Bounds on ground-state correlations in the Hubbard model on the checkerboard lattice at n = 1

Spin-½ electrons move on an infinite two-dimensional lattice with sites A and B in each cell. Each cell's bonds, with the far end's cell offset in brackets, are of two types:
  α (sides): A–B, A–B(1,0), B–A(0,1), A–B(1,−1), with t = 1
  β (diagonals): A–A(1,0), B–B(0,1), with t = 0.5
Each site has six bonds.

  H = −Σ_bonds t T_ij + Σ_sites U d_i,

with T_ij = Σ_σ (c†_iσ c_jσ + h.c.), n_i = n_i↑ + n_i↓ and d_i = n_i↑ n_i↓. Here U = 4. There is n = 1 electron per site, and e is the ground-state energy per site. What can be proved about ⟨d(A00)⟩ and ⟨S(A00)·S(B00)⟩, with S_i the spin at i, and about other local means, in any ground state averaged over the translations and point symmetries of H? Sites are named by position, so B10 is site B of cell (1,0).

Bounds and proved ranges are rounded outwards (lower ends down, upper ends up), and a tiny safety margin can shift even round values. Percentages and ratios come from the printed numbers.

Averaging also over spin rotations changes none of the means bounded here. The state's expectation values (moments) have the given density, and obey four more kinds of constraint. Minimizing and maximizing a mean over all symmetric moments that do so is a semidefinite program, whose dual certifies the range.

Positivity: ⟨O†O⟩ ≥ 0 for every O on one bond, and for all linear combinations of the following. Operators are taken from windows: those of radius 0 and 1, counted in bonds, around the sites A01 B01 B10 A11 B11 hold 5 and 18 sites. The largest supplies c_i; b_i. That of radius 0 supplies S_i; {n_i, n_i²}; c_i c_i; c†_i c_j; c_i c_j; ñ_i c_j; S_i c_j; c†_i c_j c_j; S_i S_j; S_i c_l. Here a pair i, j is a bond; l is two bonds from i; ñ_i = n_i − 1; b_iσ = (2n_i,−σ − 1)c_iσ. Adjoints and all spin components are included. Positivity is also imposed for all O on the sites A01 B10 A11 B11. These involve 845 moments and give e ≥ −1.080.

Energy: a ground state lies below every trial state. Uncorrelated sites, filled at random so as to minimize just the on-site terms, have energy 0. A Hartree–Fock state (local spins up to 0.32, hardly any net spin) gives e ≤ −0.821. Separate strips holding 7/9 of the bonds, in matrix-product states of bond dimension 50, give e ≤ −0.752. So the moments' energy is held below −0.821.

Stationarity: ⟨[H, O]⟩ = 0 for every number-conserving O. A search among O of low degree gave nine independent equations with no new moments, raising the bound to −1.079. Examples follow. We write P_ij = c†_i↑ c†_i↓ c_j↓ c_j↑ + h.c., X_ij = Σ_σ (c†_iσ c_jσ + h.c.) n_i,−σ, Y_ij = Σ_σ (c†_iσ c_jσ + h.c.)(n_i,−σ − n_j,−σ)², S_ij = ½ c†_i σ c_j + h.c. (σ being the Pauli matrices) and R_kij = c†_k↑ c†_k↓ (c_i↓ c_j↑ + c_j↓ c_i↑) + h.c.
O = Σ_σ n_i,−σ c†_iσ c_jσ − h.c., with i = B10, j = A10, gives after merging equivalent terms
  4⟨d(A10)⟩ − ⟨n(A10) n(B10)⟩ + 4⟨S(A10)·S(B10)⟩ + 2⟨P(A10,B10)⟩ + 0.5⟨X(A10,B10)⟩ + 2⟨Y(A10,B10)⟩ + ⟨X(A10,A11)⟩ + 0.5⟨X(A10,B11)⟩ + ⟨X(B10,B11)⟩ + ⟨X(A01,A10)⟩ − 0.5⟨n(B10) T(A10,A11)⟩ + 2⟨S(B10)·S(A10,A11)⟩ + ⟨R(B10,A10,A11)⟩ − 0.25⟨n(B10) T(A10,B11)⟩ + ⟨S(B10)·S(A10,B11)⟩ + 0.5⟨R(B10,A10,B11)⟩ − 0.25⟨n(A00) T(A10,B10)⟩ − 0.5⟨n(B10) T(A00,A10)⟩ + ⟨S(A00)·S(A10,B10)⟩ + 2⟨S(B10)·S(A00,A10)⟩ + 0.5⟨R(A00,A10,B10)⟩ + ⟨R(B10,A00,A10)⟩ − 0.5⟨n(B10) T(A01,A10)⟩ + 2⟨S(B10)·S(A01,A10)⟩ + ⟨R(B10,A01,A10)⟩ = 0.
Without stationarity, the moments found at the lowest and highest ⟨d(A00)⟩ make it −1.42 and 0.93.
O = Σ_σ n_i,−σ c†_iσ c_jσ − h.c., with i = A20, j = A10, gives after merging equivalent terms
  2⟨d(A10)⟩ − 0.5⟨n(A10) n(A20)⟩ + 2⟨S(A10)·S(A20)⟩ + ⟨P(A10,A20)⟩ + 2⟨Y(A10,A20)⟩ + 2⟨X(A10,B20)⟩ + 2⟨X(A20,B10)⟩ + 0.5⟨X(A00,A20)⟩ − ⟨n(A10) T(A20,B20)⟩ + 4⟨S(A10)·S(A20,B20)⟩ + 2⟨R(A10,A20,B20)⟩ − 0.25⟨n(A20) T(A10,A30)⟩ + ⟨S(A20)·S(A10,A30)⟩ + 0.5⟨R(A20,A10,A30)⟩ − ⟨n(A20) T(A10,B30)⟩ + 4⟨S(A20)·S(A10,B30)⟩ + 2⟨R(A20,A10,B30)⟩ = 0.
Without stationarity, the moments found at the lowest and highest ⟨d(A00)⟩ make it −0.19 and 0.41.

Stability: the state is a ground state of H − μN for some chemical potential μ, so ⟨O†[H − μN, O]⟩ ≥ 0. This is imposed for linear combinations of one-site operators from the window of radius 0. Since μ is unknown, they have to conserve N. For Hermitian O it is the sum rule ⟨[O, [H, O]]⟩ ≥ 0:
  O = d(A00) gives 4⟨X(A00,B00)⟩ + ⟨X(A00,A10)⟩ ≥ 0;
  O = n(A00) gives 4⟨T(A00,B00)⟩ + ⟨T(A00,A10)⟩ ≥ 0.

The table has the proved ranges as constraints are added, and then as some are weakened again.
constraints | ⟨d(A00)⟩ | ⟨S(A00)·S(B00)⟩ | seconds
single bonds and energy | 0.003 to 0.462 | −0.745 to 0.199 | <0.1
positivity and energy | 0.041 to 0.243 | −0.343 to 0.052 | 4
+ stationarity | 0.067 to 0.235 | −0.318 to 0.051 | 4
+ stability | 0.067 to 0.235 | −0.318 to 0.051 | 4
no energy ceiling | 0.000 to 0.501 | −0.356 to 0.250 | 3
no energy ceiling and no stability | 0.000 to 0.501 | −0.356 to 0.250 | 3
For ⟨d(A00)⟩, stationarity narrows the range by 17%. With no ceiling it is 3.0 times as wide. For ⟨S(A00)·S(B00)⟩, stationarity narrows the range by 6.6%. With no ceiling it is 1.6 times as wide.

With all constraints, the proved ranges are these, beside uncertified values.
mean | bonds apart | proved range | best trial state
⟨d(A00)⟩ | 0 | 0.067 to 0.235 | 0.148
⟨T(A00,B00)⟩ | 1 | 0.423 to 0.828 | 0.677
⟨T(A00,A10)⟩ | 1 | −0.215 to 0.829 | 0.115
⟨T(B01,B10)⟩ | 2 | −0.624 to 0.457 | 0.000
⟨T(B00,A10)⟩ | 2 | −0.498 to 0.176 | −0.139
⟨S(A00)·S(B00)⟩ | 1 | −0.318 to 0.051 | −0.145
⟨S(A00)·S(A10)⟩ | 1 | −0.477 to 0.189 | 0.103
⟨S(B01)·S(B10)⟩ | 2 | −0.517 to 0.201 | 0.102
⟨S(B00)·S(B10)⟩ | 2 | −0.493 to 0.199 | 0.103
⟨S(B00)·S(A10)⟩ | 2 | −0.526 to 0.200 | −0.104
⟨n(A00) n(B00)⟩ | 1 | 0.786 to 1.098 | 0.943
⟨n(A00) n(A10)⟩ | 1 | 0.771 to 1.181 | 0.993
⟨n(B00) n(B10)⟩ | 2 | 0.674 to 1.316 | 0.993
⟨n(B01) n(B10)⟩ | 2 | 0.674 to 1.317 | 1.000
⟨P(A00,A10)⟩ | 1 | −0.188 to 0.173 | −0.004
⟨P(A00,B00)⟩ | 1 | −0.066 to 0.167 | 0.057

The sign of the spin correlation is left open for ⟨S(A00)·S(B00)⟩, ⟨S(A00)·S(A10)⟩, ⟨S(B01)·S(B10)⟩, ⟨S(B00)·S(B10)⟩ and ⟨S(B00)·S(A10)⟩. The energy itself is known to 31% of the 0.821 gained over the uncorrelated sites: −1.079 ≤ e ≤ −0.821.